Bottom of the lowest band, from local energies, in a square lattice with plane group p4gm

A particle in the infinite continuum has H = −∇² + V, where

V = −6 C₁
C₁ = sin 3x sin 2y − sin 2x sin 3y

Lengths are in units of a/2π and energies of (2πħ/a)²/2m, for a square of side a. Reciprocal vectors G = (h, j) have integer entries, and |G|² = h² + j². Bound the least energy E₀, which is measured from V's mean.

Bounds are rounded outwards (lower ones down, upper ones up). Percentages come from the printed numbers.

Term by term V ≥ −(6×2) = −12, and subdividing the cell proves V ≥ v = −10.9. To improve on E₀ ≥ −10.9, write H = (∇ + ∇S)†·(∇ + ∇S) + ε, with S real and periodic. Here ε = V + ∇²S − |∇S|² is the local energy of exp(−S). The first term is nonnegative and annihilates exp(−S), so min ε ≤ E₀ ≤ max ε (Barta).

Build S from C₁. Each symmetrized wave C below has −∇²C = tC, so its coefficient in ∇Cᵢ·∇Cⱼ is that in CᵢCⱼ times (tᵢ + tⱼ − t)/2.

wave | t | size at most
C₁ | 13 | 2
C₂ = cos x cos y | 2 | 1
C₃ = cos 4x + cos 4y | 16 | 2
C₄ = cos 5x cos y + cos x cos 5y | 26 | 2
C₅ = cos 6x + cos 6y | 36 | 2
C₆ = cos 5x cos 5y | 50 | 1
C₇ = cos 6x cos 4y + cos 4x cos 6y | 52 | 2

C₁² = 1/2 − (1/2) C₂ − (1/4) C₃ + (1/2) C₄ − (1/4) C₅ − (1/2) C₆ + (1/4) C₇, so |∇C₁|² = 13/2 − 6 C₂ − (5/4) C₃ + (5/4) C₅ + 6 C₆ − (13/4) C₇

For S = s₁C₁, ε has mean −6.5 s₁², and its terms include C₁ times −6 − 13 s₁.

The coefficient −6/13 would make ∇²S cancel V. Tuned for a term-by-term estimate, S = −0.43 C₁ gives
ε = −1.20185 − 0.41 C₁ + 1.1094 C₂ + 0.231125 C₃ − 0.231125 C₅ − 1.1094 C₆ + 0.600925 C₇.
The waves add up to at most 5.166 in size, so E₀ ≥ −6.37.

Tuned for the true minimum, S = −0.35 C₁ gives
ε = −0.79625 − 1.45 C₁ + 0.735 C₂ + 0.153125 C₃ − 0.153125 C₅ − 0.735 C₆ + 0.398125 C₇.
Subdivision proves −3.39 ≤ ε ≤ 2.7 everywhere.

Since min ε is concave in S, it can be maximized numerically, and then proved by subdivision. The listed waves join S in order of their terms' sizes in the last ε above. The shortfall is measured from the upper end of −1.612 ≤ E₀ ≤ −1.611, which Ritz's method and a Schur complement give in 452 fully symmetric functions (the ground state is positive, so it has that symmetry).

waves in S | rounded coefficient of C₁ | E₀ ≥ | relative shortfall | time
C₁ | −0.34 | −3.39 | 110% | 22 ms
+ C₂, C₇ | −0.42 | −2.64 | 64% | 37 ms
+ C₃, C₄, C₅, C₆ | −0.42 | −2.27 | 41% | 67 ms
+ 7 more from the previous row's ε | −0.41 | −1.99 | 24% | 0.3 s
+ 14 more from the previous row's ε | −0.42 | −1.80 | 12% | 1.9 s

The dual of the first row minimizes the energy over densities subject only to the uncertainty relation ⟨−∇²⟩ ≥ (169/4) ⟨C₁⟩²/⟨13/2 − 6 C₂ − (5/4) C₃ + (5/4) C₅ + 6 C₆ − (13/4) C₇⟩. These means are uncertified:

mean of | relaxed density | ground state
C₁ | 0.90 | 0.61
−∇² | 2.0 | 2.1

Second-order perturbation theory gives −6²×(1/2)/13 ≈ −1.385, which is provably too high, by about 14% of |E₀|.